The order of the low levels of BLiH⁷⁺ (line, R = 0.8 bohr)

Two electrons move in the continuum around fixed nuclei: B, Li and H lie on a line in that order, with spacing R, where R = 0.8. In atomic units Ĥ = h₁ + h₂ + 1/r₁₂, with h = −∇²/2 − 5/r_B − 3/r_Li − 1/r_H. Energies omit the nuclear repulsion, 3/0.8 + 15/0.8 + 5/1.6 = 25.625. The point group is C∞v, of whose rotations about the z axis only multiples of 45° are used to sort the states. Levels are numbered 1¹Σ⁺, 2¹Σ⁺, … in each sector. How much of their order can be proved?

Bounds are rounded outwards (lower ones down, upper ones up). Gaps come from the printed numbers.

The states of h below −2.02 are counted by the eigenvalues above 1 of its Birman–Schwinger kernel. Expanding that in 1950 Sturmians, with a bound on the rest, shows that eigenvalue number 30 is at most 0.965, so there are only 29: 9×σ + 6×π + 3×δ + φ. Gaussian orbitals |i⟩ approximate those, and 3×σ + 2×π more allow for correlation. Bounds on their residuals prove h ≥ Σ eᵢ|i⟩⟨i| − 2.02(1 − P), where P projects on all 36. These are the main ones used below, with their radius about the centre of charge, their mean inverse distance from each kind of centre (which shows where they sit) and their e:

orbital | √⟨r²⟩ | ⟨1/r_B⟩ | ⟨1/r_Li⟩ | ⟨1/r_H⟩ | e
1σ | 0.532 | 4.86 | 1.39 | 0.65 | −17.030
2σ | 0.603 | 1.59 | 3.27 | 1.18 | −11.099
1π | 0.899 | 1.40 | 1.21 | 0.71 | −6.888
3σ | 1.24 | 1.22 | 1.01 | 0.89 | −5.931
4σ | 1.2 | 1.21 | 1.13 | 1.37 | −5.508
5σ | 1.4 | 0.96 | 1.18 | 0.71 | −4.627
2π | 1.3 | 0.95 | 0.99 | 0.84 | −4.459

Without repulsion a configuration has its bare energy, the sum of its e. A state with an electron outside P is only known to lie above −17.030 − 2.02 = −19.050, a ceiling on every bound from these orbitals. Bazley's projection restores part of the repulsion: by Cauchy–Schwarz, 1/r₁₂ is at least the operator that is (Q r₁₂ Q)⁻¹ on a set Q of configurations and 0 elsewhere, so that replacement lowers every level. Here Q holds all 1296 products, and the true Ĥ in the same space gives upper bounds (34 s). Each gap is relative to the level's distance below the one-electron ion at −17.025.

level | leading configuration (uncertified) | its bare energy | lower | upper | gap
1¹Σ⁺ | (1σ)² 98% | −17.030 − 17.030 = −34.060 | −31.478 | −31.201 | 2.0%
1³Σ⁺ | 1σ 2σ over 99% | −17.030 − 11.099 = −28.129 | −26.931 | −26.900 | 0.31%
2¹Σ⁺ | 1σ 2σ 97% | −17.030 − 11.099 = −28.129 | −26.612 | −26.478 | 1.4%
1³Π | 1σ 1π 98% | −17.030 − 6.888 = −23.918 | −22.740 | −22.705 | 0.62%
1¹Π | 1σ 1π 97% | −17.030 − 6.888 = −23.918 | −22.617 | −22.542 | 1.4%
2³Σ⁺ | 1σ 3σ 93% | −17.030 − 5.931 = −22.961 | −22.010 | −21.982 | 0.56%
3¹Σ⁺ | 1σ 3σ 88% | −17.030 − 5.931 = −22.961 | −21.928 | −21.867 | 1.3%
3³Σ⁺ | 1σ 4σ 94% | −17.030 − 5.508 = −22.538 | −21.646 | −21.612 | 0.74%
4¹Σ⁺ | 1σ 4σ 90% | −17.030 − 5.508 = −22.538 | −21.532 | −21.429 | 2.3%
4³Σ⁺ | 1σ 5σ 95% | −17.030 − 4.627 = −21.657 | −20.793 | −20.755 | 1.0%
5¹Σ⁺ | 1σ 5σ 90% | −17.030 − 4.627 = −21.657 | −20.777 | −20.718 | 1.6%
2³Π | 1σ 2π 97% | −17.030 − 4.459 = −21.489 | −20.650 | −20.612 | 1.1%
2¹Π | 1σ 2π 95% | −17.030 − 4.459 = −21.489 | −20.617 | −20.561 | 1.6%

The same calculation puts every other level at −20.399 or above, so exactly 5·1 + 2·2 + 4·3 + 2·6 = 33 states lie lower, counting each level's spin and spatial degeneracy. The proved order is 1¹Σ⁺ < 1³Σ⁺ < 2¹Σ⁺ < 1³Π < 1¹Π < 2³Σ⁺ < 3¹Σ⁺ < 3³Σ⁺ < 4¹Σ⁺ < {4³Σ⁺, 5¹Σ⁺} < {2³Π, 2¹Π}, with overlapping enclosures in braces.

Separate Temple–Lehmann bounds with correlated Gaussians narrow 1¹Σ⁺ to [−31.2156671, −31.2156431], 1³Σ⁺ to [−26.9020133, −26.9019230], 2¹Σ⁺ to [−26.48809, −26.48777] and 1³Π to [−22.709334, −22.708470].

Where one configuration makes up at least half of both a triplet and a singlet of the same symmetry, the best of these enclosures test Hund's rule. The means are those of the pure configuration in each spin:

configuration | levels | ⟨r₁₂⟩ | ⟨1/r₁₂⟩ | singlet − triplet | lower level
1σ 2σ | 1³Σ⁺, 2¹Σ⁺ | 0.914, 0.814 | 1.24, 1.67 | [0.4138330, 0.4142433] | triplet
1σ 1π | 1³Π, 1¹Π | 0.945, 0.877 | 1.25, 1.48 | [0.091470, 0.167334] | triplet
1σ 3σ | 2³Σ⁺, 3¹Σ⁺ | 1.19, 1.15 | 1.04, 1.23 | [0.054, 0.143] | triplet
1σ 4σ | 3³Σ⁺, 4¹Σ⁺ | 1.30, 1.29 | 0.939, 1.13 | [0.080, 0.217] | triplet
1σ 5σ | 4³Σ⁺, 5¹Σ⁺ | 1.35, 1.35 | 0.905, 0.964 | [−0.022, 0.075] | undecided
1σ 2π | 2³Π, 2¹Π | 1.35, 1.34 | 0.899, 0.961 | [−0.005, 0.089] | undecided